Twelve strictly correlated electrons in a Gaussian cloud with a Gaussian core

In continuous three-dimensional space, twelve electrons have a density ρ that is the sum of a part ∝ exp(−r²), holding 1, and a part ∝ exp(−r²/25), holding 11. Pairs at distance d repel with w = 1/d. V is the least mean repulsion of any plan, a joint distribution of the 12 positions with density ρ.

Bounds on V are rounded outwards (lower ones down, upper ones up), and percentages come from the printed numbers unless stated otherwise. Each ⟨1/r⟩_k is rounded up.

A simple plan puts electron k in the k-th concentric shell of unit charge, in a random direction. By Newton's theorem it sees the inner ones as central charges, so V ≤ Σ(k − 1)⟨1/r⟩_k ≤ 1·0.497 + 2·0.332 + 3·0.269 + 4·0.232 + 5·0.205 + 6·0.185 + 7·0.167 + 8·0.151 + 9·0.136 + 10·0.121 + 11·0.0978 ≤ 10.92.

Upper bounds. The mean number N(r) within r is 1, 2, … at r = 1.50, 2.61, 3.41, 4.04, 4.61, 5.16, 5.72, 6.31, 6.98, 7.80, 8.99. Cut ρ into 2400 thin shells of equal weight, deal them into 200 equally likely configurations, optimize each one's angles and rotate it at random. Placing electrons at N(r) = t, 1 + t, 2 + t, … for 0 < t < 1 gives V ≤ 9.4475, the zigzag t, 2 − t, 2 + t, 4 − t, 4 + t, … gives 9.4142, and annealing the deal gives 9.4110 (11 s).

Lower bounds. Suppose w ≥ g = u(r) + u(r′) + Σ_{l≤L} K_l(r, r′) P_l(cos θ) at all radii and mutual angles θ, where each kernel K_l is positive semidefinite. Summed over all pairs and self-pairs, its term is a sum of squared multipole moments, which average at least those of ρ (zero for l > 0). So V ≥ 11∫ρu + ½∬ρρK₀ − ½Σ∫ρK_l(r, r). A semidefinite program finds g in 20 radial splines, and interval arithmetic checks it everywhere, lowering it slightly where needed. Gaps to the best plan are relative to its repulsion:
L | unknowns | V ≥ | gap | time | g at r = r′ = 5.2
0 | 210 | 7.1915 | 24% | 6 s | 0.096
1 | 420 | 9.0334 | 4.0% | 10 s | 0.135 + 0.055 cos θ
2 | 630 | 9.3199 | 0.97% | 10 s | 0.147 + 0.076 cos θ + 0.024 P₂
3 | 840 | 9.4004 | 0.11% | 9 s | 0.155 + 0.088 cos θ + 0.039 P₂ + 0.012 P₃
4 | 1050 | 9.4005 | 0.11% | 12 s | 0.155 + 0.089 cos θ + 0.039 P₂ + 0.012 P₃
Terms of g under 0.0005 in size are left out.

So 9.4005 ≤ V ≤ 9.4110. What follows is uncertified. In the best plan, multipole fluctuations account for 3% of the unrounded gap (l = 1), 13% (l = 2) and 8% (l = 3). The rest is any other l, w − g on the plan's pairs, and discretization.

The bound's derivative approximates the Kantorovich potential v = δV/δρ; a trap −v would balance the repulsion. The last three columns are averages over the best plan, for an electron at r and for the count within r:
r | N(r) | ρ | v − v(11) | r² × outward force | distance to nearest neighbour | count's variance
0.68 | 0.20 | 0.13 | 1.59 | 0.05 | 3.1 | 0.16
1.1 | 0.60 | 0.069 | 1.53 | 0.20 | 2.9 | 0.24
2.4 | 1.79 | 0.013 | 1.27 | 1.26 | 3.2 | 0.26
3.4 | 2.99 | 0.010 | 1.05 | 2.47 | 3.7 | 0.32
4.2 | 4.27 | 0.0078 | 0.887 | 3.52 | 4.1 | 0.87
4.8 | 5.34 | 0.0063 | 0.772 | 4.28 | 4.4 | 0.89
5.5 | 6.61 | 0.0047 | 0.647 | 5.16 | 5.0 | 0.42
6.2 | 7.82 | 0.0034 | 0.533 | 5.95 | 5.4 | 0.79
7 | 9.03 | 0.0022 | 0.416 | 6.74 | 6.1 | 0.33
8 | 10.20 | 0.0012 | 0.287 | 7.65 | 6.5 | 0.17
9.8 | 11.42 | 0.00034 | 0.0999 | 8.83 | 7.6 | 0.24
11 | 11.76 | 0.00012 | 0 | 9.33 | 8.2 | 0.18

How closely the rounded series for g follow w at r = r′ = 5.2:
θ | w | L = 1 | L = 2 | L = 4
15° | 0.737 | 0.188 | 0.242 | 0.286
30° | 0.372 | 0.183 | 0.228 | 0.260
45° | 0.251 | 0.174 | 0.207 | 0.226
60° | 0.192 | 0.163 | 0.182 | 0.189
75° | 0.158 | 0.149 | 0.157 | 0.158
90° | 0.136 | 0.135 | 0.135 | 0.136
105° | 0.121 | 0.121 | 0.118 | 0.121
120° | 0.111 | 0.108 | 0.106 | 0.111
150° | 0.100 | 0.087 | 0.096 | 0.098
180° | 0.096 | 0.080 | 0.095 | 0.093

Each program's dual is a relaxed pair distribution. In any plan 12 + 2⟨Σ_{i<j} P_l(cos θ)⟩ is a mean square, but these distributions need to keep it nonnegative only for l ≤ L:
l | L = 1 | L = 2 | L = 4 | plan
1 | 0.2 | 0.1 | 0.1 | 0.1
2 | −48 | 1.9 | 1.4 | 1.9
3 | 26 | −37 | 3 | 4
4 | 53 | 58 | 1.8 | 1.5
5 | −5 | −0.7 | 37 | 36
6 | −14 | 33 | 9 | 13

Some of the plan's configurations, as radii and angles from the outermost, with their repulsion before rounding:
10 at 0°, 9.2 at 159°, 7.4 at 103°, 6.9 at 85°, 6.8 at 84°, 4.4 at 59°, 4.3 at 58°, 4.0 at 131°, 4.0 at 132°, 3.1 at 35°, 2.8 at 120°, 0.53 at 88°: repulsion 9.38
10 at 0°, 8.8 at 146°, 7.6 at 113°, 6.4 at 79°, 6.4 at 79°, 4.8 at 64°, 4.8 at 64°, 4.2 at 133°, 4.2 at 133°, 2.8 at 22°, 2.4 at 114°, 0.80 at 98°: repulsion 9.40
11 at 0°, 8.1 at 141°, 7.6 at 119°, 6.2 at 78°, 6.2 at 78°, 5.1 at 66°, 5.1 at 66°, 4.1 at 133°, 4.1 at 133°, 3.0 at 15°, 2.0 at 109°, 1.0 at 92°: repulsion 9.40
8.6 at 0°, 8.5 at 151°, 6.8 at 79°, 6.7 at 79°, 6.1 at 105°, 5.9 at 72°, 5.2 at 120°, 4.8 at 142°, 3.4 at 53°, 2.9 at 45°, 1.9 at 131°, 1.2 at 85°: repulsion 9.49
10 at 0°, 8.0 at 130°, 7.9 at 124°, 5.7 at 72°, 5.7 at 72°, 5.4 at 70°, 5.4 at 70°, 4.5 at 134°, 4.5 at 134°, 2.6 at 4°, 1.6 at 109°, 1.4 at 105°: repulsion 9.45